First stop band for sound in a laminate of three layers

Longitudinal waves cross an infinite laminate of period 1, obeying −(p u′)′ = λ w u with λ = (2πν)². Its layers have thicknesses d = 0.3, 0.1 and 0.6, moduli p = 10, 50 and 10, and densities w = 1.5, 1.5 and 12. Bound the frequencies ν₁ and ν₂ at the edges of the first gap.

Bounds are rounded outwards (lower ones down, upper ones up). Percentages come from the printed numbers, and those after “at least” are rounded down.

The edges are the two lowest antiperiodic eigenvalues λⱼ = 1/xⱼ, and by Hadamard's theorem the period's transfer matrix has (2 + tr T)/4 = Π(1 − λxⱼ). A layer with r = d/p, m = wd and φ² = λrm multiplies (u, pu′) by [[cos φ, r sin φ/φ], [−λm sin φ/φ, cos φ]]. The running product T is a power series with exact rational coefficients, shown here cut short and rounded:

through layer | r | m | T₁₁ | T₁₂ | T₂₁ | T₂₂
1 | 0.03 | 0.45 | 1 − 0.00675λ + 7.5938×10⁻⁶λ² | 0.03 − 0.0000675λ | −0.45λ + 0.0010125λ² | 1 − 0.00675λ + 7.5938×10⁻⁶λ²
2 | 0.002 | 0.15 | 1 − 0.0078λ + 1.0680×10⁻⁵λ² | 0.032 − 0.0000856λ | −0.6λ + 0.0021λ² | 1 − 0.0114λ + 1.8960×10⁻⁵λ²
3 | 0.06 | 7.2 | 1 − 0.2598λ + 0.012189λ² | 0.092 − 0.0120016λ | −7.8λ + 0.70626λ² | 1 − 0.4578λ + 0.027462λ²

The full, unrounded product has
(2 + tr T)/4 ≈ 1 − 0.1794 λ + 0.0099129900 λ² − 0.00021201453 λ³ + 2.3934840×10⁻⁶ λ⁴ − 1.6697787×10⁻⁸ λ⁵ + …

The xⱼ are the Green's operator's eigenvalues, all positive, and Newton's identities give its traces sₙ = Σ xⱼⁿ:
s₁ = Σr Σm/4 = 0.092×7.8/4 = 0.1794
s₂ ≈ 0.1794 s₁ − 0.0099129900 × 2 ≈ 0.012358380
s₃ ≈ 0.1794 s₂ − 0.0099129900 s₁ + 0.00021201453 × 3 ≈ 0.0010747466
s₄ ≈ 0.1794 s₃ − 0.0099129900 s₂ + 0.00021201453 s₁ − 2.3934840×10⁻⁶ × 4 ≈ 9.8762513×10⁻⁵
s₅ ≈ 0.1794 s₄ − 0.0099129900 s₃ + 0.00021201453 s₂ − 2.3934840×10⁻⁶ s₁ + 1.6697787×10⁻⁸ × 5 ≈ 9.3382966×10⁻⁶

Since x₁ ≤ s₁, ν₁ ≥ 0.375 (Lyapunov, Krein). The ratio sₙ/sₙ₋₁ bounds x₁ from below, being a weighted mean of the xⱼ. Likewise the roots of (s₃ − xs₂)(s₅ − xs₄) = (s₄ − xs₃)² are Ritz values, and bound x₁ and x₂ from below. From these s₂ to s₅, x² − 0.1414745x + 0.004311786 ≈ 0, so x₁ ≥ 0.097042 and x₂ ≥ 0.0444. Each leaves less of s₅ for the other: x₁⁵ + x₂⁵ ≤ s₅, with x₂ ≤ x₁, gives x₁ ≤ 0.098273 and x₂ ≤ 0.0593. The exact traces confirm all four. Without rounding, in terms of ν = 1/(2π√x), and ending at other traces, against a true gap of about 0.19254 (uncertified, from the roots of 2 + tr T):

last trace | ν₁ | ν₂ | share of the gap proved
1 | ≥ 0.375 | ≥ 0.531 | none
2 | [0.477, 0.607] | ≥ 0.567 | none
3 | [0.497, 0.540] | ≥ 0.582 | 21.8%
4 | [0.504, 0.522] | [0.603, 1.202] | 42.1%
5 | [0.5076, 0.5110] | [0.653, 0.756] | 73.8%
6 | [0.50865, 0.50896] | [0.690, 0.709] | 94.0%
7 | [0.508750, 0.508776] | [0.6994, 0.7025] | 99.0%
8 | [0.5087588, 0.5087609] | [0.70099, 0.70148] | 99.8%
9 | [0.5087594, 0.5087597] | [0.701249, 0.701327] | 99.97%

Nine traces take 15 ms and forbid 0.5087597 < ν < 0.701249, a band 32% as wide as its central frequency. By their upper bounds, the two edges supply at least 54% and 28% of s₁, and 87% and 12% of s₃. The travel time is Σ√(rm) ≈ 0.1162 + 0.01732 + 0.6573, so Bragg's condition gives ν ≈ 0.632, inside the gap.